Free energy of the spin-½ XY antiferromagnet in a field on the bilayer kagome lattice at T = 3

The infinite bilayer kagome lattice has sites A to F in each cell (x,y). The bonds are A–B, A–C, A–C(−1,0), A–E, A–E(0,−1), B–D, B–D(−1,0), B–F, B–F(0,−1), C–D, C–E, C–E(1,−1), D–F, D–F(1,−1), E–F and their translates, where a bare letter means cell 0. Each site has Pauli matrices X, Y, Z, and H is the sum of XᵢXⱼ + YᵢYⱼ over bonds and −2 Zᵢ over sites. Bound f = −T ln tr e^(−H/T) per site.

Bounds are rounded outwards (lower ones down, upper ones up). Gaps and their scale Δ come from the printed numbers, and Δ is rounded up.

Cover the lattice with copies of a tile of N sites. The product of their Gibbs states gives Nf ≤ −T ln tr e^(−H_tile/T) + ⟨cut bonds⟩ (Gibbs–Bogoliubov). For a lower bound, put bonds related by H's symmetries in one class, and divide each coupling in the tile by the share of its class that the tiles keep. H is then the mean of that tiling's symmetric images, and as f is concave in H, Nf is at least the scaled tile's free energy.

The tile 1 = A, 2 = B, 3 = C, 4 = D, 5 = E, 6 = F has these levels, with Sᶻ = ΣZᵢ/2.
Sᶻ = 0: −4 − 2√5, −6, −1 − √17 (×2), −4 (×2), 4 − 2√13, −2, 0 (×2), −4 + 2√5, 2 (×3), −1 + √17 (×2), 4 (×2), 6, 4 + 2√13
Sᶻ = ±1: −6.647 (×2), −4.680, −4, −2 (×2), −0.716 (×2), 2 (×2), 2.756, 3.363 (×2), 4, 9.925
Sᶻ = ±2: on ↑↑↑↑↑↓, ↑↑↑↑↓↑, ↑↑↑↓↑↑, ↑↑↓↑↑↑, ↑↓↑↑↑↑, ↓↑↑↑↑↑, [0, 2, 2, 0, 2, 0; 2, 0, 0, 2, 0, 2; 2, 0, 0, 2, 2, 0; 0, 2, 2, 0, 0, 2; 2, 0, 2, 0, 0, 2; 0, 2, 0, 2, 2, 0] gives −4 (×2), 0 (×2), 2, 6
Sᶻ = ±3: 0
These are without the field, which adds −4 Sᶻ.
With them unrounded, the trace is 3e^(4) + 2e^(3.55) + e^(2.89) + e^(2.82) + 3e^(8/3) + … ≈ 401.0, and the cut bonds average zero, so f ≤ −2.9969. Scaling 1–3, 2–4, 1–5, 3–5, 2–6, 4–6 by 2 makes the trace 2e^(14/3) + 2e^(4.64) + e^(4.11) + e^(4.03) + 2e^(4) + … ≈ 895.8, so f ≥ −3.3989.

These are the bounds from the most compact tiles found, with times that leave out that search.
N | bonds kept | f ≥ | f ≤ | time
6 | 9 of 15 | −3.3989 | −2.9969 | 0.03 s
12 | 20 of 30 | −3.3824 | −3.0364 | 3 s

Now order the sites by y, then x, then letter. Give each a shield, a few earlier sites, and let h be its bonds to earlier sites plus its field. By strong subadditivity, f is at least the mean over sites of ⟨h⟩ − T[S(site and shield) − S(shield)]. Each term alone is at least −T ln λmax(R), where R is e^(−h/T) traced over the site.
A has the earlier neighbours C(−1,0), E(0,−1), and R has eigenvalues 2.461, 2.867, 3.083, 3.488. Its shield then grows by E(1,−1), D(−1,0).
B has the earlier neighbours A, D(−1,0), F(0,−1), and R has eigenvalues 2.656 (×2), 2.762 (×2), 3.094, 3.425, 4.301, 4.421. Its shield then grows by F(1,−1).
C has the earlier neighbours A, E(1,−1), and R has eigenvalues 2.461, 2.867, 3.083, 3.488. Its shield then grows by B, F(1,−1).
D has the earlier neighbours C, B, F(1,−1), and R has eigenvalues 2.656 (×2), 2.762 (×2), 3.094, 3.425, 4.301, 4.421. Its shield then grows by F(2,−1).
E has the earlier neighbours C, A, and R has eigenvalues 2.461, 2.867, 3.083, 3.488. Its shield then grows by D, B.
F has the earlier neighbours E, D, B, and R has eigenvalues 2.656 (×2), 2.762 (×2), 3.094, 3.425, 4.301, 4.421. Its shield then grows by F(−1,0).
So −(1/2) ln(3.488 × 4.421 × 3.488 × 4.421 × 3.488 × 4.421) gives f ≥ −4.11. The Markov entropy decomposition instead minimizes that mean over density matrices that agree wherever their images under H's symmetries overlap, with shields grown to k sites. Its gap to the best tiling's f ≤ −3.0364 is given relative to Δ = 1.14, the most that the best lower bound lets f lie below −T ln 2.
k | unknown averages | f ≥ | gap/Δ | time
2 | 40 | −3.2867 | 22% | 0.5 s
3 | 88 | −3.2353 | 17% | 0.5 s
4 | 468 | −3.2131 | 16% | 3 s

These are some uncertified averages in the density matrices that attain those bounds, with a dash where none of them holds the sites.
average | k = 2 | k = 3 | k = 4
⟨XX⟩ on A, B | −0.314 | −0.299 | −0.276
⟨XX⟩ on A, C | −0.188 | −0.183 | −0.178
⟨Z⟩ on A | 0.418 | 0.428 | 0.433
⟨XX⟩ on A, E(1,−1) | 0.434 | 0.134 | 0.082
⟨XX⟩ on C(−1,0), E(1,−1) | – | −0.156 | −0.067
⟨XX⟩ on E(0,−1), E(1,−1) | – | −0.156 | −0.041
⟨XX⟩ on A, D(−1,0) | 0.225 | 0.157 | 0.104
⟨XX⟩ on E(1,−1), B | – | −0.342 | −0.156

With translations as the only lattice symmetry, k = 3 gives −3.2732. For comparison, the high-temperature series −T ln 2 − (9/2)T⁻¹ + (4/3)T⁻² + (157/12)T⁻³ is no bound. It is set beside the bounds on f here.
T | k = 3 ≥ | tiles ≤ | series
12 | −8.681 | −8.614 | −8.676
6 | −4.843 | −4.718 | −4.811
3 | −3.236 | −3.036 | −2.947
3/2 | −2.670 | −2.422 | 0.429
3/4 | −2.495 | −2.220 | 26.863